Building a superpotential for the Cornell potential for bottom–charm mesons, one function at a time

In the continuum in three dimensions, H = −0.4∇² + V(r), in GeV and GeV⁻¹, for a reduced mass of 1.25, with V(r) = −0.25/r + 0.2r. Bound the lowest level E with ℓ = 2 and with ℓ = 4 by factorizing H. Errors are relative to the kinetic energy.

Bounds are rounded outwards (lower ones down, upper ones up). Errors come from the printed numbers, unless stated otherwise; those marked "under" are worst cases, rounded up.

For ℓ = 2 and any φ(r), let A = d/dr − 3/r + φ. On reduced radial functions H = 0.4A†A + L, where L = V + 0.4(φ′ + 6φ/r − φ²), so E ≥ inf L (Barta), as A†A ≥ 0. If the solution of Au = 0 has a finite norm and energy, it gives the upper bound ⟨L⟩. Maximizing inf L is a convex problem. Of 32 candidate terms, each step adds the one that does best and can be rounded and proved in interval arithmetic, with near ties going to the shorter formula. A few of the others, picked by rank, are compared with it, using unrounded and uncertified optima. The tables give each step's bounds, L at a few radii, and the time to round and prove the lower bound. Errors are measured from the middle of the node count's interval.

1. Alone, √(1 + r) leaves an error of 8.9%. Using a constant instead would make it 2.3 times as large, and using 1/(10 + r) instead would make it 3.2 times as large. With φ = 0.47√(1 + r), L = −0.25/r − 0.08836 + 0.11164r + 1.128√(1 + r)/r + 0.094/√(1 + r) ≥ 0.958, tightest at r ≈ 3.4. Here u = r³ exp(−47(1 + r)^(3/2)/150).
2. Adding e^(−0.1r) removes 99% of the error. That gain would be 97% as large with r/√(100 + r²), 84% with r e^(−0.5r) and under 1% with 1/r. With φ = 0.6418√(1 + r) − 0.5363e^(−0.1r), L = −0.25/r − 0.164762896 + 0.035237104r + 1.54032√(1 + r)/r + 0.275357872√(1 + r)e^(−0.1r) − 1.28712e^(−0.1r)/r + 0.021452e^(−0.1r) + 0.12836/√(1 + r) − 0.115047076e^(−0.2r) ≥ 0.99156, tightest at r ≈ 3.0 and 7.8. Here u = r³ exp(−3209(1 + r)^(3/2)/7500 − 5.363e^(−0.1r)).
3. Adding r/(1 + r²) removes 94% of the error. That gain would be 96% as large with r e^(−r), 9.0% with √(5 + r) and under 1% with 1/r. With φ = 0.64√(1 + r) − 0.5166e^(−0.1r) − 0.03917r/(1 + r²), φ′ = 0.32/√(1 + r) + 0.05166e^(−0.1r) + 0.03917(1 + r)(r − 1)/(1 + r²)² and L ≥ 0.991986, tightest at r ≈ 1.4, 3.1 and 5.7.
4. Adding r e^(−0.04r²) removes 55% of the error. That gain would be 99% as large with r/(25 + r²). With φ = 0.6408√(1 + r) − 0.529e^(−0.1r) − 0.0227r/(1 + r²) + 0.0012416r e^(−0.04r²), φ′ = 0.3204/√(1 + r) + 0.0529e^(−0.1r) + 0.0227(1 + r)(r − 1)/(1 + r²)² + 0.000049664(25 − 2r²)e^(−0.04r²) and L ≥ 0.992, tightest at r ≈ 2.8 and 4.5.

A validated node count gives 0.992011683 < E < 0.992011685, with a kinetic energy near 0.384.
step | lower | error | upper | error | L(1) | L(2.4) | L(3.4) | L(4.5) | L(6) | time
1 | 0.958 | 8.9% | 0.9953 | 0.86% | 1.435 | 0.993 | 0.958 | 0.986 | 1.073 | 10 ms
2 | 0.99156 | 0.12% | 0.99201238 | 0.00018% | 1.0025 | 0.99189 | 0.99165 | 0.99202 | 0.99194 | 40 ms
3 | 0.991986 | 0.0067% | 0.9920116895 | under 2×10⁻⁶% | 0.992668 | 0.992029 | 0.991990 | 0.992012 | 0.991992 | 0.3 s
4 | 0.992 | 0.0030% | 0.9920116875 | under 2×10⁻⁶% | 0.992304 | 0.992007 | 0.992004 | 0.992001 | 0.992118 | 0.1 s

Refitting without one term multiplies the final unrounded error by 2000 (√(1 + r)), 130 (e^(−0.1r)), 34 (r/(1 + r²)) and 2.4 (r e^(−0.04r²)). At step 4 the dual optimum (uncertified), the lowest-energy distribution that these terms can't rule out, puts probabilities 0.044, 0.570 and 0.386 at r ≈ 1.38, 2.78 and 4.66. Its ⟨r⟩ ≈ 3.44 and ⟨V⟩ ≈ 0.609 compare with the true 3.44 and 0.608.

For ℓ = 4, L = V + 0.4(φ′ + 10φ/r − φ²).

1. Alone, √(1 + r) leaves an error of 5.6%. Using a constant instead would make it 2.4 times as large, and using 1/(20 + r) instead would make it 3.1 times as large. With φ = 0.47√(1 + r), L = −0.25/r − 0.08836 + 0.11164r + 1.88√(1 + r)/r + 0.094/√(1 + r) ≥ 1.377, tightest at r ≈ 4.7. Here u = r⁵ exp(−47(1 + r)^(3/2)/150).
2. Adding r e^(−0.0025r²) removes 97% of the error. That gain would be 99.8% as large with r/(400 + r²). With φ = 0.183√(1 + r) + 0.15045r e^(−0.0025r²), L = −0.25/r − 0.0133956 + 0.1866044r + 0.732√(1 + r)/r − 0.02202588r√(1 + r)e^(−0.0025r²) + 0.66198e^(−0.0025r²) − 0.0003009r²e^(−0.0025r²) − 0.009054081r²e^(−0.005r²) + 0.0366/√(1 + r) ≥ 1.40445, tightest at r ≈ 3.9 and 6.2. Here u = r⁵ exp(30.09e^(−0.0025r²) − 0.122(1 + r)^(3/2)).
3. Adding 1/(20 + r) removes 79% of the error. That gain would be 96% as large with a constant. With φ = 0.564√(1 + r) + 0.037r e^(−0.0025r²) − 10.024/(20 + r), φ′ = 0.282/√(1 + r) + 0.000185(200 − r²)e^(−0.0025r²) + 10.024/(20 + r)² and L ≥ 1.40504, tightest at r ≈ 4.0 and 6.1.

A validated node count gives 1.405199895 < E < 1.405199896, with a kinetic energy near 0.505.
step | lower | error | upper | error | L(2) | L(3.6) | L(4.7) | L(5.9) | L(8) | time
1 | 1.377 | 5.6% | 1.4080 | 0.55% | 1.692 | 1.408 | 1.378 | 1.401 | 1.510 | 8 ms
2 | 1.40445 | 0.15% | 1.4052075 | 0.0015% | 1.4330 | 1.40458 | 1.40478 | 1.40450 | 1.41135 | 30 ms
3 | 1.40504 | 0.032% | 1.40520022 | 0.000064% | 1.41040 | 1.40509 | 1.40509 | 1.40506 | 1.40670 | 60 ms

At step 2 the dual optimum (uncertified), the lowest-energy distribution that these terms can't rule out, puts probabilities 0.60 and 0.40 at r ≈ 3.82 and 6.19. Its ⟨r⟩ ≈ 4.77 and ⟨V⟩ ≈ 0.898 compare with the true 4.78 and 0.900.

These factorizations alone put the excitation energy between 0.41302 and 0.41321.